Ground state of 15 particles with the Yukawa repulsion exp(−3r)/r in a hard-walled disc

15 identical classical particles are confined to the disc ρ ≤ 1 in 2 dimensions. Each of the 105 pairs adds v = exp(−3r)/r, with r the straight-line distance. Enclose the lowest energy E₀ over all configurations.

Bounds, including the cost of any other n, are rounded outwards (lower ones down, upper ones up). Gaps come from the printed bounds, and shares of the gap are rounded so that they add up.

The tangent in r² at r = 1.46 gives v ≥ 0.031656 − 0.010827r² (rounded outwards). All points lie in a ball of squared radius 1, so Σ_pairs r² ≤ 225, and E₀ ≥ 0.88. A regular 15-gon at ρ = 1 has the distances 0.416, 0.813, 1.176, 1.486, 1.732, 1.902, 1.989. Unrounded, they give v = 0.691, 0.107, 0.0250, 0.00779, 0.00320, 0.00175, 0.00129, so E₀ ≤ 12.56.

The best of 600 numerical descents (3 mirror lines), with its particles grouped by ρ, and with distances and energies from the unrounded positions:
particles | ρ | azimuths φ (°) | nearest r | Σv within
3 | 0.366 | 45 165 285 | 0.634 | 0.70565
12 | 1 | 0 30 60 90 120 150 180 210 240 270 300 330 | 0.51 to 0.52 | 5.69295
Pairs between rows add 2.68782. The total, verified and rounded up, gives E₀ ≤ 9.0865.

Let K(x, x′) = Σ_m K_m(ρ, ρ′) cos m(φ − φ′). If each K_m is a positive semidefinite form in a few functions of ρ, then Σ_ij K, with i = j included, is a sum of squares. Subtracting it and sharing the one-body terms among the pairs gives E₀ ≥ 105 min [v − 2K(x, x′) + W(x) + W(x′)] with W = −K(x, x)/14. With functions adapted to the trial configuration above, a semidefinite program picks K at sampled positions, and the minimum is then bounded rigorously on small cells that cover all positions. Its dual, the relaxed optimum, is a pair distribution that no configuration need have. The table gives its (uncertified) particle count and mean ρ in zones cut midway between the rows above. Gaps are relative to 15a|v′(a)| = 15.7, with a = 0.517 the median nearest distance.
functions for m = 0, 1, … | relaxed optimum | lower bound | gap | seconds
3 1 1 1 | 1 at 0.08, 14 at 1 | 4.56 | 29% | 5.2
4 2 2 1 1 1 | 1.98 at 0.31, 13.02 at 1 | 7.46 | 10% | 4.4
5 3 3 3 2 2 1 1 1 | 3.02 at 0.37, 11.98 at 1 | 8.934 | 0.97% | 6.1
7 5 5 4 4 3 3 2 2 2 1 1 1 | 3.32 at 0.39, 11.68 at 1 | 9.0570 | 0.19% | 7.5
9 7 7 6 6 5 5 4 4 4 3 3 2 2 2 1 1 1 1 | 3.32 at 0.39, 11.68 at 1 | 9.0614 | 0.16% | 6.9

A harmonic costs nothing on a thin ring where its own sum vanishes. On the trial's largest row, the unrounded angles give Σ_ij cos m(φ − φ′) = 0, 0, 0.01, 0, 0, 0.0009, 0, 0, 0.11, 0, 0, 143.61, 0, 0 for m = 1 to 14. Of the best kernel's gap of 0.0251 (with shares from unrounded values), 40% is the trial's Σ_ij K, led by m = 0 (26%), m = 6 (6%) and m = 3 (6%). Passing from sampled positions to whole cells loses 12%, and the rest is pairs above the minimum.

The number n of particles with ρ < 0.6875 is 3 in the trial and 3.32 in the best kernel's relaxed optimum. Once n is fixed, pairs with two, one or no particles there can have separate minima. For n = 3 a new kernel gives 3 × (−0.0276343) + 36 × 0.0893854 + 66 × 0.090091 ≥ 9.0809. One more kernel is made for n = 0 to 2 together and one for n = 4 to 15 together (23 s in all), and each n takes the best bound from any kernel, the earlier ones included:
n | E, at least
0 | 10.3726
1 | 10.1501
2 | 9.5796
3 | 9.0809
4 | 9.1390
5 | 9.3641
6 to 15 | 9.5713
Every ground state thus has n = 3, and any other n costs at least 0.052 more. In all, 9.0809 ≤ E₀ ≤ 9.0865, a gap of 0.036% against the tangent's 52%.